Cutting a C₂₀H₁₂ dianion with two pentagons and three hexagons into fragments: lower bounds in the Hubbard model

The neutral parent is C₂₀H₁₂, with the SMILES C1=CC2=CC3=CC4=C(C3=CC2=C1)C1=CC=CC=C1C=C4. Its 20 carbons, numbered in that order, have one π orbital each, and the 24 bonds are 1–2–…–12, 13–14–…–20, 1–12, 3–11, 5–9, 7–20, 8–13 and 13–18. The Hamiltonian is H = −t Σ hᵢⱼ + U Σ nᵢ↑nᵢ↓, where hᵢⱼ = Σσ (c†ᵢσ cⱼσ + h.c.) hops along a bond. Here t = 1 and U = 8, so energies are in units of t.

We bound E₀, the lowest energy of this finite lattice model with 22 π electrons, using interacting pieces of at most six atoms.

Bounds are rounded outwards (lower ones down, upper ones up). Gaps and percentages come from the printed numbers.

From above, the best determinant found, which breaks spin symmetry with |n↑ − n↓| up to 0.94, gives 7.994 and a matrix-product state of bond dimension 300 gives E₀ ≤ 4.744, with a hopping energy of −17.1. For a lower bound, put xᵢ = nᵢ − 1 and qᵢ = xᵢ²/2. Since Σxᵢ = 2, the on-site terms equal 8Σqᵢ + 8, and any multiple μ(Σxᵢ − 2) can be subtracted. If H is cut into pieces, E₀ is at least the sum of their lowest eigenvalues, each taken over all electron numbers N and spins S (Anderson's bound).

Start with the bonds. Each term is shared equally among those of the 24 pieces that contain it. Here μ = 3.6, which leaves a constant of 15.2. Like pieces share a row.

piece | how many | N, S | energy ≥
−h₁₂ + 4(q₁ + q₂) − 1.8(x₁ + x₂) | 6 | 2, 0 | −0.829
−h₂₃ + 4q₂ + (8/3)q₃ − 1.8x₂ − 1.2x₃ | 12 | 2, 0 | −0.953
−h₃,₁₁ + (8/3)(q₃ + q₁₁) − 1.2(x₃ + x₁₁) | 6 | 2, 0 | −1.071

So E₀ ≥ 15.2 − 6×0.829 − 12×0.953 − 6×1.071 = −7.636. The pieces' ground states disagree: ⟨q₂⟩ is 0.073 in {1, 2} but 0.094 in {2, 3} (the trial state has 0.104). Moving a little of a term to the piece where it contributes the higher energy raises the sum.

The next table tunes the shares, then adds a free-electron piece that spans the whole graph (its minimum is −Σ|one-electron levels|), and then lets overlapping pieces trade terms Sᵢ·Sⱼ, xᵢxⱼ and longer hops that cancel in the sum. Each entry has its own tuned μ.

pieces | how many | atoms in each | equal | tuned | free piece | trades | gap/hopping energy | seconds
bonds | 24 | 2 | −7.51 | −7.31 | −4.93 | −4.93 | 57% | 6.5
stars (an atom and its neighbours) | 20 | 3–4 | 0.48 | 1.89 | 1.89 | 1.93 | 16% | 12
connected triples | 36 | 3 | −1.19 | −0.31 | −0.31 | −0.03 | 28% | 28
pentagons and hexagons | 5 | 5–6 | 1.89 | 2.17 | 2.17 | 2.19 | 15% | 15
connected sets of four | 62 | 4 | −0.48 | 2.23 | 2.23 | 2.44 | 13% | 270
bonds with all their neighbours | 24 | 4–6 | 1.00 | 2.81 | 2.81 | 3.12 | 9.5% | 120

For the bonds with all their neighbours, the three steps remove 48%, 0% and 8% of the equal shares' gap. The connected sets of four end above the pentagons and hexagons, although the latter have up to six atoms.

Here is a whole certificate on the pentagons and hexagons, with the shares from the column “tuned” rounded. Here μ = 2.4, which leaves a constant of 12.8. A piece's slack is its mean in the trial state less its bound.

piece | copies | N, S | energy ≥ | slack
−(h₁₂ + h₁,₁₂ + h₂₃ + h₁₁,₁₂) − 0.2h₃,₁₁ + 8(q₁ + q₂ + q₁₂) + 3.7q₃ + 3.8q₁₁ − 2.4(x₁ + x₂ + x₁₂) − x₃ − 1.1x₁₁ | 1 | 6, 0 | −1.716 | 0.255
−(h₃₄ + h₄₅ + h₉,₁₀ + h₁₀,₁₁) − 0.8h₃,₁₁ − 0.6h₅₉ + 4.3q₃ + 8(q₄ + q₁₀) + 4q₅ + 3.8q₉ + 4.2q₁₁ − 1.4x₃ − 2.4(x₄ + x₁₀) − 1.2x₅ − x₉ − 1.3x₁₁ | 1 | 6, 0 | −2.480 | 0.631
−(h₅₆ + h₆₇ + h₈₉) − 0.4h₅₉ − 0.5h₇₈ + 4(q₅ + q₇) + 8q₆ + 4.6q₈ + 4.2q₉ − 1.2x₅ − 2.4x₆ − 0.8x₇ − 0.9x₈ − 1.4x₉ | 1 | 6, 0 | −1.876 | 0.744
−0.5h₇₈ − (h₇,₂₀ + h₈,₁₃ + h₁₈,₁₉ + h₁₉,₂₀) − 0.6h₁₃,₁₈ + 4q₇ + 3.4q₈ + 5.1q₁₃ + 4.2q₁₈ + 8(q₁₉ + q₂₀) − 1.6x₇ − 1.5x₈ − 1.2x₁₃ − 1.1x₁₈ − 2.4(x₁₉ + x₂₀) | 1 | 6, 0 | −2.385 | 0.677
−(h₁₃,₁₄ + h₁₄,₁₅ + h₁₅,₁₆ + h₁₆,₁₇ + h₁₇,₁₈) − 0.4h₁₃,₁₈ + 2.9q₁₃ + 8(q₁₄ + q₁₅ + q₁₆ + q₁₇) + 3.8q₁₈ − 1.2x₁₃ − 2.4(x₁₄ + x₁₅ + x₁₆ + x₁₇) − 1.3x₁₈ | 1 | 6, 0 | −2.208 | 0.302

So E₀ ≥ 12.8 − 1.716 − 2.480 − 1.876 − 2.385 − 2.208 = 2.135. The slacks add up to 2.609, which is this certificate's gap, and 29% of that lies in the piece on {5, 6, 7, 8, 9}. The best entry in the table of all the cuts gives 3.12 ≤ E₀ ≤ 4.744.